Temple's bound for H₆⁵⁺ as a piece of the triangular lattice

Nuclei 1–6, each of charge 1, are fixed in the xy plane at (0,0), (2,0), (3,1), (4,0), (5,1) and (7,1), with x in units of 1.5 and y in units of 1.5√3. An electron in ℝ³, at distances r₁, …, r₆ from them, has H = −½Δ − 1/r₁ − … − 1/r₆ in atomic units. We enclose its ground energy E from a trial function's mean ⟨H⟩ and variance σ².

Bounds are rounded outwards (lower ones down, upper ones up), and gaps come from the printed numbers. Each basis's ⟨H⟩ and Eckart's numerator are rounded up, and ρ and Eckart's denominator down.

The point group C₂h makes the sites within {1,6}, {2,5} and {3,4} equivalent. The distances, which the sums use unrounded, are
site | to 1 | to 2 | to 3 | to 4 | to 5 | to 6 | others' charge/distance, summed | ⟨H⟩ in its 1s orbital
1 | 0 | 3 | 5.20 | 6 | 7.94 | 10.8 | 0.911 | −1.41
2 | 3 | 0 | 3 | 3 | 5.20 | 7.94 | 1.32 | −1.81
3 | 5.20 | 3 | 0 | 3 | 3 | 6 | 1.36 | −1.85

The ground state has no node, so the group leaves it unchanged, and all trial functions below are invariant too. If ρ is at most the next level of that symmetry, then ⟨(H−E)(H−ρ)⟩ ≥ 0, so E ≥ ⟨H⟩ − σ²/(ρ − ⟨H⟩) once ⟨H⟩ < ρ. Birman–Schwinger with N Sturmian shells on each of the 6 sites and a bounded tail certifies these floors under the first three such levels:
N | lowest | second | third | time
2 | −3.58 | −3.56 | −3.55 | 40 ms
4 | −2.28 | −2.10 | −2.03 | 40 ms
6 | −2.10 | −1.79 | −1.61 | 0.1 s
8 | −2.06 | −1.70 | −1.47 | 0.2 s
12 | −2.04 | −1.66 | −1.39 | 2.1 s
13 | −2.038 | −1.653 | −1.383 | 3.3 s
So take ρ = −1.66.

As a first trial function u, add up
e^(−2.5rᵢ²) for i = 1,6;
7e^(−0.4rᵢ²) + 5e^(−2.5rᵢ²) for i = 2,5;
10e^(−0.4rᵢ²) + 7e^(−2.5rᵢ²) for i = 3,4.
With T = −½Δ and V = T − H, normalized u has ⟨T⟩ = 0.506, ⟨V⟩ = 2.493, ‖Tu‖² = 0.927, 2⟨Tu,Vu⟩ = 3.779 and ⟨V²⟩ = 7.129. So ⟨H⟩ is in [−1.987, −1.986] and σ² = ‖Hu‖² − ⟨H⟩² ≈ 0.927 − 3.779 + 7.129 − 3.946, from unrounded integrals, is at most 0.332, which gives E ≥ −1.987 − 0.332/0.326 ≥ −3.01.

Now give each site Gaussians with exponents 0.02×2.5ʲ, j = 0–31 for s, 1–10 for p, 1–6 for d and 2–4 for f, and keep their combinations of that symmetry; the interval integrals take 24 s. Temple uses the Ritz vector, and Lehmann's bound is Temple's maximized over the basis, which grows in j or in angular momentum, whichever gives the smaller σ². The split is the percentage of σ² within 0.12 of a site, from 0.12 to 1.2, and beyond 1.2 (uncertified).
basis | size | ⟨H⟩ | σ² ≤ | split | Temple | Lehmann | its gap/(−E)
s, j≤3 | 12 | −1.952 | 0.306 | 32/52/16 | −3.00 | −2.90 | 47%
s, j≤6 | 21 | −2.000 | 0.234 | 73/17/10 | −2.69 | −2.56 | 28%
s, j≤10 | 33 | −2.002 | 0.0792 | 52/18/30 | −2.24 | −2.21 | 10%
sp, j≤10 | 93 | −2.0327 | 0.0401 | 92/3/5 | −2.141 | −2.132 | 4.9%
sp, j≤15 | 108 | −2.0327 | 0.00685 | 57/14/29 | −2.052 | −2.050 | 0.85%
sp, j≤20 | 123 | −2.03273 | 0.00336 | 13/28/59 | −2.0418 | −2.0408 | 0.40%
spd, j≤20 | 177 | −2.03371 | 0.000752 | 55/20/25 | −2.0358 | −2.0354 | 0.083%
spd, j≤25 | 192 | −2.033717 | 0.000406 | 17/36/47 | −2.03481 | −2.03444 | 0.036%
spdf, j≤25 | 228 | −2.033760 | 0.000110 | 47/26/27 | −2.03406 | −2.03397 | 0.010%
spdf, j≤31 | 246 | −2.033760 | 7.16×10⁻⁵ | 18/40/42 | −2.03396 | −2.03387 | 0.0054%
In the last row Temple's bound is 7.16×10⁻⁵/0.374 ≈ 0.00019 under ⟨H⟩, and beats the Sturmian floor −2.038.

Raising the top exponent from 191 to 18626 divides σ² by 5.9 and lifts Temple's bound by 0.089, while the unrounded ⟨H⟩ moves by 7×10⁻⁶. A missing cusp costs variance in proportion to (charge × ψ)² at the site. The best ψ has |ψ| = 0.016 at {1,6}, |ψ| = 0.21 at {2,5} and |ψ| = 0.32 at {3,4}, which, counting every site, predicts shares of <1%, 30% and 70%; within 0.12 of the sites, the row sp, j≤10 has <1%, 29% and 71%.

Leaving out some of the 246 functions moves the two unrounded bounds as follows:
left out | ⟨H⟩ rises by | Lehmann falls by
j>10 | 7.2×10⁻⁶ | 0.092
exponents up to 0.05 | 2.9×10⁻⁷ | 3.6×10⁻⁶
p | 0.0011 | 0.011
d | 0.00080 | 0.0050
f | 4.2×10⁻⁵ | 0.00047
those on {1,6} | 0.00011 | 0.00021
those on {2,5} | 0.018 | 0.014
those on {3,4} | 0.050 | 0.034

The second level's floor from N = 4, −2.10, is under E itself and can't serve as ρ. With ρ = −1.79 from N = 6, Temple's last gap would be 0.00029 in place of 0.00019. Ignoring symmetry, ρ couldn't exceed the first excited level, about −1.807 (uncertified), which would widen the gap at least 1.6-fold. Lehmann's method with two levels under ρ = −1.39 gives E ≥ −2.03382. Its floor for the second level of this symmetry, with the second Ritz value, puts that level in [−1.642355, −1.642277], which is [0.39140, 0.39155] above E. By Eckart's inequality, at most (⟨H⟩ − E)/(ρ − E) ≤ 6.0×10⁻⁵/0.373 ≤ 0.00017 of the last Ritz vector's squared norm lies outside the true state. Altogether −2.03382 ≤ E ≤ −2.03376.